An electron in a layer with a Coulomb-like wall potential, an electric field and a Neumann wall: local-energy bounds

In effective atomic units, H = −½ d²/dz² + 1/z + 0.25z acts in the 1D continuum region 0 < z < 4, with ψ = 0 at z = 0 and ∂ψ/∂z = 0 at z = 4. The electric force is 0.25, towards the left wall. Bound E, the second level, from both sides.

Bounds, including intermediate ones, are rounded outwards (lower ones down, upper ones up). Gaps and shortfalls come from the printed numbers.

Since 1/z + 0.25z ≥ 1, and the second level without it is at least 0.6939, E ≥ 1.693.

Put z = 4x and write ψ = f(x). On 0 < x < 1,
  Hf = [−x f″ + (8 + 32x²)f]/(32x).
The boundary conditions are f(0) = 0 and f′(1) = 0. Any such f with one simple node and a bounded local energy e = Hf/f is the second eigenfunction of H − e, with eigenvalue 0, so E lies between the extremes of e. The node is put at x = 2/3. For e to stay finite, f needs f″(0) = 8f′(0) and f″(2/3) = 0.

The simplest choice is f = 40x + 160x² − 708x³ + 711x⁴ − 216x⁵ = x(2 − 3x)(20 + 110x − 189x² + 72x³). Then e = (691 − 578x + 1024x² − 1512x³ + 576x⁴)/(160 + 880x − 1512x² + 576x³), which is least near x = 0.55 and greatest at x = 0, so 1.71 ≤ E ≤ 4.31875.

Degree 6 allows:
  f = x(2 − 3x)(4 + 22x − 17x² − 24x³ + 18x⁴) = 8x + 32x² − 100x³ + 3x⁴ + 108x⁵ − 54x⁶,
  f′ = 8 + 64x − 300x² + 12x³ + 540x⁴ − 324x⁵,
  f″ = 64 − 600x + 36x² + 2160x³ − 1620x⁴,
  32x·Hf = 856x² − 580x³ − 1112x⁴ − 716x⁵ − 336x⁶ + 3456x⁷ − 1728x⁸,
  e = (107 + 88x − 7x² − 100x³ − 192x⁴ + 144x⁵)/(32 + 176x − 136x² − 192x³ + 144x⁴).
Expand both polynomials in x^j(1 − x)^(5 − j):
j | numerator | denominator | ratio
0 | 107 | 32 | 3.34
1 | 623 | 336 | 1.85
2 | 1415 | 888 | 1.59
3 | 1477 | 776 | 1.90
4 | 474 | 216 | 2.19
5 | 40 | 24 | 1.67
The denominators are positive, so f has no other zero and e is a weighted mean of the ratios. Rows 2 and 0, rounded outwards, prove 1.59 ≤ E ≤ 3.35.

Degree 9 does better:
  f = x(2 − 3x)(4 + 22x + 15x² − 47x³ − 112x⁴ + 244x⁵ − 155x⁶ + 33x⁷) = 8x + 32x² − 36x³ − 139x⁴ − 83x⁵ + 824x⁶ − 1042x⁷ + 531x⁸ − 99x⁹,
  f′ = 8 + 64x − 108x² − 556x³ − 415x⁴ + 4944x⁵ − 7294x⁶ + 4248x⁷ − 891x⁸,
  f″ = 64 − 216x − 1668x² − 1660x³ + 24720x⁴ − 43764x⁵ + 29736x⁶ − 7128x⁷,
  32x·Hf = 472x² + 1636x³ + 1572x⁴ − 26536x⁵ + 45908x⁶ − 40728x⁷ + 37744x⁸ − 34136x⁹ + 16992x¹⁰ − 3168x¹¹,
  e = (59 + 293x + 636x² − 2363x³ + 2194x⁴ − 1800x⁵ + 2018x⁶ − 1240x⁷ + 264x⁸)/(32 + 176x + 120x² − 376x³ − 896x⁴ + 1952x⁵ − 1240x⁶ + 264x⁷).
Expand both polynomials in x^j(1 − x)^(8 − j):
j | numerator | denominator | ratio
0 | 59 | 32 | 1.844
1 | 765 | 432 | 1.771
2 | 4339 | 2248 | 1.930
3 | 10910 | 5832 | 1.871
4 | 14304 | 7424 | 1.927
5 | 9625 | 4960 | 1.941
6 | 3497 | 1872 | 1.868
7 | 696 | 384 | 1.813
8 | 61 | 32 | 1.906
Rows 1 and 5, rounded outwards, prove 1.770 ≤ E ≤ 1.941. Subdivision sharpens that to 1.825 ≤ E ≤ 1.908, with e least near x = 0.04.

The next level is Δ ≈ 1.34 higher. Polynomials that share a numerical solution's node, near x = 0.6691, are fitted to flatten e about its energy. Checked exactly, they give:
degree | lower | upper | gap/Δ | seconds
7 | 1.79 | 1.99 | 0.15 | 0.01
9 | 1.8821 | 1.8872 | 0.0038 | 0.02
11 | 1.88442 | 1.88471 | 2.2e-4 | 0.03
13 | 1.884559 | 1.884577 | 1.3e-5 | 0.04
16 | 1.884568231 | 1.884568274 | 3.2e-8 | 0.07

At E ≈ 1.885 the eigenfunction's series begins x + 4x² − 4.72x³ − 20.6x⁴ + 12.4x⁵, and f/8 begins x + 4x² − 4.5x³ − 17.4x⁴ − 10.4x⁵. The printed f of degree 9 has ⟨z⟩ ≈ 2.308, against 2.285 for the eigenfunction (both uncertified). Its bounds are 0.062 Δ apart, while its mean energy is only 5.7e-5 Δ below E (from unrounded values). With the node held at 2/3, the fit of degree 16 gives only 1.870 ≤ E ≤ 1.895, a gap of 0.019 Δ. The comparison bound falls short of the best upper bound by 0.14 Δ (potential's minimum).

Local-energy bounds on the same level as the outer wall moves:
outer wall's z | lower | upper
2.8 | 2.7279 | 2.7280
3.6 | 2.0636 | 2.0637
4 | 1.8845 | 1.8846
5.2 | 1.6441 | 1.6442